Effective mass along ∇x from the ground state's density, in a hexagonal lattice with space group P6mm

In the infinite continuum, H = −∇² + (∇²√ρ)/√ρ has ground state √ρ, where

ρ = 1 − 0.5 C₁ − 0.25 C₂
C₁ = cos z
C₂ = [cos x + cos y + cos(x − y)] sin z

The coordinates are the phases of the reciprocal basis vectors, in which ∇² = ∂x² + ∂x∂y + ∂y² + 0.25∂z². For small k along ∇x the lowest band is φ|k|². Bound φ = m/m*, which is also a mean-field condensate's superfluid fraction at this density.

Bounds are rounded outwards (lower ones down, upper ones up). Percentages come from the printed numbers.

For periodic u, the state √ρ exp(iκ(x + u)) has energy κ²J, where J = ⟨ρ|∇(x + u)|²⟩ is a mean over the cell. The best u is exact to order κ², so φ = min J. Subdividing the cell proves 0.09 ≤ ρ ≤ 1.91, so φ ≥ 0.09. By Cauchy–Schwarz, any conserved current also gives a lower bound. A uniform one gives φ ≥ 1/⟨1/ρ⟩ ≥ 0.79. At fixed x, ρ averages to 1, so no u(x) improves on φ ≤ 1.

Any u has a residual r = ∇·ρ∇(x + u), and correcting it would lower J by exactly ⟨r (−∇·ρ∇)⁻¹ r⟩. Replacing ρ there by its extremes puts the minimum between J − R/0.09 and J − R/1.91, where R = ⟨r (−∇²)⁻¹ r⟩. These 14 waves are needed, with −∇²f = tf:

wave | t | mean square
f₁ = sin x sin z | 1.25 | 1/4
f₂ = sin y sin z + sin(x − y) sin z | 1.25 | 1/2
f₃ = sin x | 1 | 1/2
f₄ = sin y + sin(x − y) | 1 | 1
f₅ = sin x sin 2z | 2 | 1/4
f₆ = sin x cos 2z | 2 | 1/4
f₇ = sin y sin 2z + sin(x − y) sin 2z | 2 | 1/2
f₈ = sin y cos 2z + sin(x − y) cos 2z | 2 | 1/2
f₉ = sin(2x − y) + sin(x + y) | 3 | 1
f₁₀ = sin 2x | 4 | 1/2
f₁₁ = sin(2x − y) cos 2z + sin(x + y) cos 2z | 4 | 1/2
f₁₂ = sin 2y + sin(2x − 2y) | 4 | 1
f₁₃ = sin 2x cos 2z | 5 | 1/4
f₁₄ = sin 2y cos 2z + sin(2x − 2y) cos 2z | 5 | 1/2

∇x·∇C₁ = 0 and ∇x·∇C₂ = −f₁ − 0.5 f₂. So u = 0 has r = 0.25 f₁ + 0.125 f₂ and R = 0.25²×(1/4)/1.25 + 0.125²×(1/2)/1.25 ≈ 0.01875, giving 0.791 ≤ φ ≤ 0.991. Next vary u in f₁ and f₂.

−∇·(C₁∇f₁) = (3/4) f₅
−∇·(C₂∇f₁) = (1/8) f₄ − (1/4) f₈ + (3/8) f₉ + (1/2) f₁₀ − (1/2) f₁₁ − (5/8) f₁₃
−∇·(C₁∇f₂) = (3/4) f₇
−∇·(C₂∇f₂) = (1/4) f₃ − (1/8) f₄ − (1/2) f₆ + (1/4) f₈ + (3/8) f₉ − (1/2) f₁₁ + (1/2) f₁₂ − (5/8) f₁₄

With coefficients c₁ and c₂, J = 1 − 0.125 c₁ − 0.125 c₂ + 0.3125 c₁² + 0.625 c₂². Near its minimum, u = 0.2 f₁ + 0.1 f₂ has J ≈ 0.9813 and
r = 0.00625 f₃ + 0.003125 f₄ + 0.075 f₅ − 0.0125 f₆ + 0.0375 f₇ − 0.00625 f₈ + 0.028125 f₉ + 0.025 f₁₀ − 0.0375 f₁₁ + 0.0125 f₁₂ − 0.03125 f₁₃ − 0.015625 f₁₄.
Then R ≈ 0.00174 (its largest parts being 40% from f₅, 20% from f₇ and 15% from f₉), so 0.961 ≤ φ ≤ 0.981. The best u has the symmetry of ∇x·∇ρ, and all such waves up to a cutoff give:

symmetrized waves in u | J ≤ | φ ≥ | φ ≤ | width/(1 − φ) | time
6 with t ≤ 1.25 | 0.982 | 0.962 | 0.981 | 90% | 1 ms
17 with t ≤ 3.25 | 0.9796 | 0.9751 | 0.9794 | 20% | 1 ms
39 with t ≤ 6.25 | 0.97907 | 0.97831 | 0.97904 | 3.5% | 1 ms
86 with t ≤ 10 | 0.97898 | 0.97885 | 0.97897 | 0.57% | 2 ms
190 with t ≤ 18 | 0.978955 | 0.978939 | 0.978954 | 0.071% | 5 ms
422 with t ≤ 30.25 | 0.9789516 | 0.9789500 | 0.9789515 | 0.0071% | 11 ms
560 with t ≤ 37 | 0.97895135 | 0.97895076 | 0.97895132 | 0.0027% | 20 ms

So 1.02150125 ≤ m*/m ≤ 1.02150184. Second order in ρ − 1 gives 1 − 0.01875, which is provably too high, by about 11% of 1 − φ. Along ∇z, φ lies in [0.8512, 0.8513], so that direction is heavier.

Changing the modulation gives:

ρ | second order | certified φ
1 − 0.25 C₁ − 0.125 C₂ | 0.9953 | [0.9951, 0.9952]
1 − 0.25 C₂ | 0.9813 | [0.9804, 0.9805]
1 − 0.5 C₁ | 1 | 1